Is the CCSD density matrix that of any state? Performic acid (HOOCHO) with C–H2 at 1.6 Å, (10e, 9o)

The model geometry is planar Cs, with these bond lengths in Å: O1–O2 1.40; C–O2 1.32; C–O3 1.20; O1–H1 0.99; C–H2 1.10. Angles: O1–O2–C 113°, O3–C–O2 125°, H2–C–O2 108°, H1–O1–O2 103°. Dihedrals: O1–O2–C–O3 0°, H1–O1–O2–C 0°. From there C–H2 is set to 1.6 Å, the pieces moving rigidly. H is the Coulomb Hamiltonian of 10 electrons in the 9 natural orbitals of a ¹A′ CASSCF/def2-SVP solution, with 11 inner orbitals (10 a′, 1 a″) kept full. This finite model is defined by its integrals in double precision, and its lower bounds say nothing about the continuum.

Orbitals (Cs labels; main atomic weights):
1 (a″): mixed π; O2 2p 83%, C 2p 9%
2 (a′): σ(C–O3); O3 2p 58%, C 2p 16%
3 (a′): σ(O1–H1); O1 2p 60%, H1 1s 25%
4 (a″): π(C–O3); O3 2p 70%, C 2p 27%
5 (a′): σ(C–H2); H2 1s 47%, C 2p 34%
6 (a′): σ*(C–H2); H2 1s 51%, C 2p 21%
7 (a″): π*(C–O); C 2p 60%, O3 2p 28%
8 (a′): σ*(O1–H1); H1 1s 58%, O1 2p 19%
9 (a′): σ*(C–O3); C 2p 33%, O3 2p 21%, C 2s 15%, non-valence 13%

The determinant Φ with occupations |222220000⟩ lies at −263.2196 hartree. E is H's lowest singlet eigenvalue, in millihartree (mEh) from there, and −E will be called the correlation energy. Which positivity conditions do the CCSD moments break, and does that take the CCSD energy below E?

Energy bounds are rounded outwards (lower ones down, upper ones up), and the Hartree–Fock, MP2, CCSD and CCSD(T) energies towards E. The bounds' gaps, and the percentages that follow, come from the printed numbers.

⟨H⟩ is linear in the one- and two-electron density matrices (the moments), so its minimum under conditions that every state obeys is a lower bound, here certified in interval arithmetic. The minimizing moments are called the optimum. With annihilators a, occupations n = a†a and their total N, ⟨B†B⟩ ≥ 0 for any linear combination B of monomials aa (D), a†a† (Q) or a†a (G). For aaa (T1) or a†aa (T2), the three-electron terms cancel in ⟨B†B + BB†⟩ ≥ 0. The moments are spin-invariant, and obey the sum rules ⟨X(N − 10)⟩ = ⟨XS_z⟩ = 0 for X = 1 or a†a.

Full CI (2,688 ¹A′ functions) gives a state Ψ with the leading weights |222220000⟩ 0.917, |222202000⟩ 0.035, |222020200⟩ 0.017, |212120101⟩ 0.0074, |220220020⟩ 0.0072, |202220002⟩ 0.0022. Ψ proves E ≤ −127.942 and is numerically exact, so a lower bound's gap to that is its own slack. MP2, CCSD (iterated from the CISD amplitudes) and CCSD(T) are floating-point values for the same H, on the restricted Hartree–Fock solution that Φ relaxes to. Its HOMO–LUMO gap is 0.73 hartree. In mEh from Φ, it lies at −0.647, MP2 at −94.432, CCSD at −126.951 and CCSD(T) at −127.648.

The CCSD moments are symmetrized matrix elements between its left (Λ) and right states. They obey the sum rules and give its energy, but since the two states differ, squares need not be positive. Like the optima, they are uncertified. In this selection, n with no arrow counts both spins, and S is an orbital's spin.
rounded mean of | Ψ | CCSD | DQG+T1+T2 | DQG
n₁ | 1.998 | 1.998 | 1.998 | 1.997
n₂ | 1.980 | 1.981 | 1.980 | 1.978
n₃ | 1.980 | 1.980 | 1.979 | 1.979
n₄ | 1.949 | 1.951 | 1.949 | 1.942
n₅ | 1.922 | 1.923 | 1.922 | 1.919
n₆ | 0.079 | 0.078 | 0.079 | 0.083
n₇ | 0.053 | 0.051 | 0.053 | 0.061
n₈ | 0.021 | 0.020 | 0.021 | 0.021
n₉ | 0.019 | 0.018 | 0.019 | 0.020
a†₆↑a†₆↓a₅↓a₅↑ | −0.188 | −0.187 | −0.188 | −0.191
a†₇↑a†₇↓a₄↓a₄↑ | −0.134 | −0.132 | −0.134 | −0.141
a†₈↑a†₈↓a₃↓a₃↑ | −0.087 | −0.087 | −0.087 | −0.088
S₄·S₇ | −0.007 | −0.007 | −0.007 | −0.006
S₂·S₉ | −0.005 | −0.005 | −0.005 | −0.005

An eigenvalue is the least value of a condition's mean square over B with coefficients of norm 1. For the CCSD moments:
condition | eigenvalue | its operator B
D | −0.00007 | 0.59 a₉↓a₇↑ − 0.59 a₉↑a₇↓ − 0.37 a₇↓a₆↑ + 0.37 a₇↑a₆↓ − 0.14 a₈↓a₇↑ + …
Q | −0.00011 | 0.75 a†₄↑a†₄↓ − 0.49 a†₅↑a†₅↓ − 0.27 a†₂↑a†₅↓ + 0.27 a†₂↓a†₅↑ + 0.10 a†₁↑a†₁↓ + …
G | −0.00016 | 0.52 a†₄↑a₇↑ − 0.52 a†₄↓a₇↓ + 0.43 a†₅↑a₆↑ − 0.43 a†₅↓a₆↓ − 0.13 a†₅↑a₉↑ + …
T1 | −0.00006 | 0.65 a₉↓a₇↑a₁↑ + 0.43 a₇↑a₆↓a₁↑ − 0.36 a₉↑a₇↓a₁↑ − 0.28 a₉↑a₇↑a₁↓ − 0.28 a₇↓a₆↑a₁↑ + …
T2 | −0.00019 | 0.51 n₆↓a₆↑ − 0.33 n₅↑a₆↑ − 0.30 n₅↓a₆↑ + 0.22 a†₆↓a₅↓a₅↑ − 0.20 a†₄↑a₇↑a₂↑ + …

CCSD violates Q, for example on orbitals 2 [σ(C–O3)], 4 [π(C–O3)] and 7 [π*(C–O)]. Take B₁ = a†₇↑a†₇↓, B₂ = a†₄↑a†₄↓ and B₃ = a†₂↑a†₂↓.
rounded mean of | Ψ | CCSD
B₁†B₁ = (1−n₇↑)(1−n₇↓) = 1 − n₇↑ − n₇↓ + n₇↑n₇↓ | 0.96704 | 0.96815
B₂†B₂ = (1−n₄↑)(1−n₄↓) = 1 − n₄↑ − n₄↓ + n₄↑n₄↓ | 0.01902 | 0.01821
B₃†B₃ = (1−n₂↑)(1−n₂↓) = 1 − n₂↑ − n₂↓ + n₂↑n₂↓ | 0.00359 | 0.00344
B₁†B₂ = a₇↓a₇↑a†₄↑a†₄↓ = a†₄↑a†₄↓a₇↓a₇↑ | −0.13394 | −0.13214
B₁†B₃ = a₇↓a₇↑a†₂↑a†₂↓ = a†₂↑a†₂↓a₇↓a₇↑ | −0.01348 | −0.01347
B₂†B₃ = a₄↓a₄↑a†₂↑a†₂↓ = a†₂↑a†₂↓a₄↓a₄↑ | 0.00268 | 0.00270
For B = 2B₁ + 15B₂ − 4B₃, the last column gives ⟨B†B⟩ = 4×0.96815 + 225×0.01821 + 16×0.00344 − 60×0.13214 + 16×0.01347 − 120×0.00270 = −0.01199, against 0.06278 in Ψ.

CCSD violates G, for example on orbitals 4 [π(C–O3)], 5 [σ(C–H2)], 6 [σ*(C–H2)], 7 [π*(C–O)] and 9 [σ*(C–O3)]. Take B₁ = a†₇↑a₅↓, B₂ = a†₄↑a₉↓ and B₃ = a†₄↑a₆↓.
rounded mean of | Ψ | CCSD
B₁†B₁ = n₅↓(1−n₇↑) = n₅↓ − n₅↓n₇↑ | 0.936374 | 0.936859
B₂†B₂ = (1−n₄↑)n₉↓ = n₉↓ − n₄↑n₉↓ | 0.003404 | 0.003077
B₃†B₃ = (1−n₄↑)n₆↓ = n₆↓ − n₄↑n₆↓ | 0.001771 | 0.000747
B₁†B₂ = a†₅↓a₇↑a†₄↑a₉↓ = −a†₄↑a†₅↓a₉↓a₇↑ | 0.012276 | 0.011929
B₁†B₃ = a†₅↓a₇↑a†₄↑a₆↓ = a†₄↑a†₅↓a₇↑a₆↓ | −0.015699 | −0.015387
B₂†B₃ = (1 − n₄↑)a†₉↓a₆↓ | 0.001061 | 0.001024
For B = B₁ − 17B₂ + 42B₃, the last column gives ⟨B†B⟩ = 0.936859 + 289×0.003077 + 1764×0.000747 − 34×0.011929 − 84×0.015387 − 1428×0.001024 = −0.016546, against 1.792966 in Ψ.

The lower bounds L are:
conditions | L | gap over −E | seconds
DQ | −423.391 | 231% | 0.9
DQG | −134.862 | 5.4% | 1
DQG+T1 | −129.940 | 1.6% | 2.0
DQG+T1+T2 | −128.194 | 0.20% | 18
Each comes with an identity ⟨H⟩ − L = a sum of squares, which holds for any moments that obey the sum rules. Split by condition, the certificates found give, in mEh:
certificate | moments | D | Q | G | T1 | T2 | rounding | ⟨H⟩ − L
DQ | Ψ | 132.254 | 163.194 | – | – | – | 0.001 | 295.449
DQ | CCSD | 131.821 | 164.619 | – | – | – | 0.000 | 296.440
DQG | Ψ | 0.660 | 1.093 | 5.165 | – | – | 0.002 | 6.920
DQG | CCSD | 0.639 | 1.097 | 6.175 | – | – | 0.000 | 7.911
DQG+T1 | Ψ | 0.026 | 0.082 | 1.065 | 0.823 | – | 0.002 | 1.998
DQG+T1 | CCSD | −0.004 | 0.081 | 2.061 | 0.851 | – | 0.000 | 2.989
DQG+T1+T2 | Ψ | 0.003 | 0.004 | 0.130 | 0.002 | 0.111 | 0.002 | 0.252
DQG+T1+T2 | CCSD | 0.009 | 0.013 | 0.393 | 0.005 | 0.823 | 0.000 | 1.243

CCSD is at least 0.991 mEh above E (about 0.77% of −E), although no state has its moments. CCSD(T) is at least 0.294 mEh above E (about 0.23% of −E). MP2 is at least 33.510 mEh above E (about 26% of −E).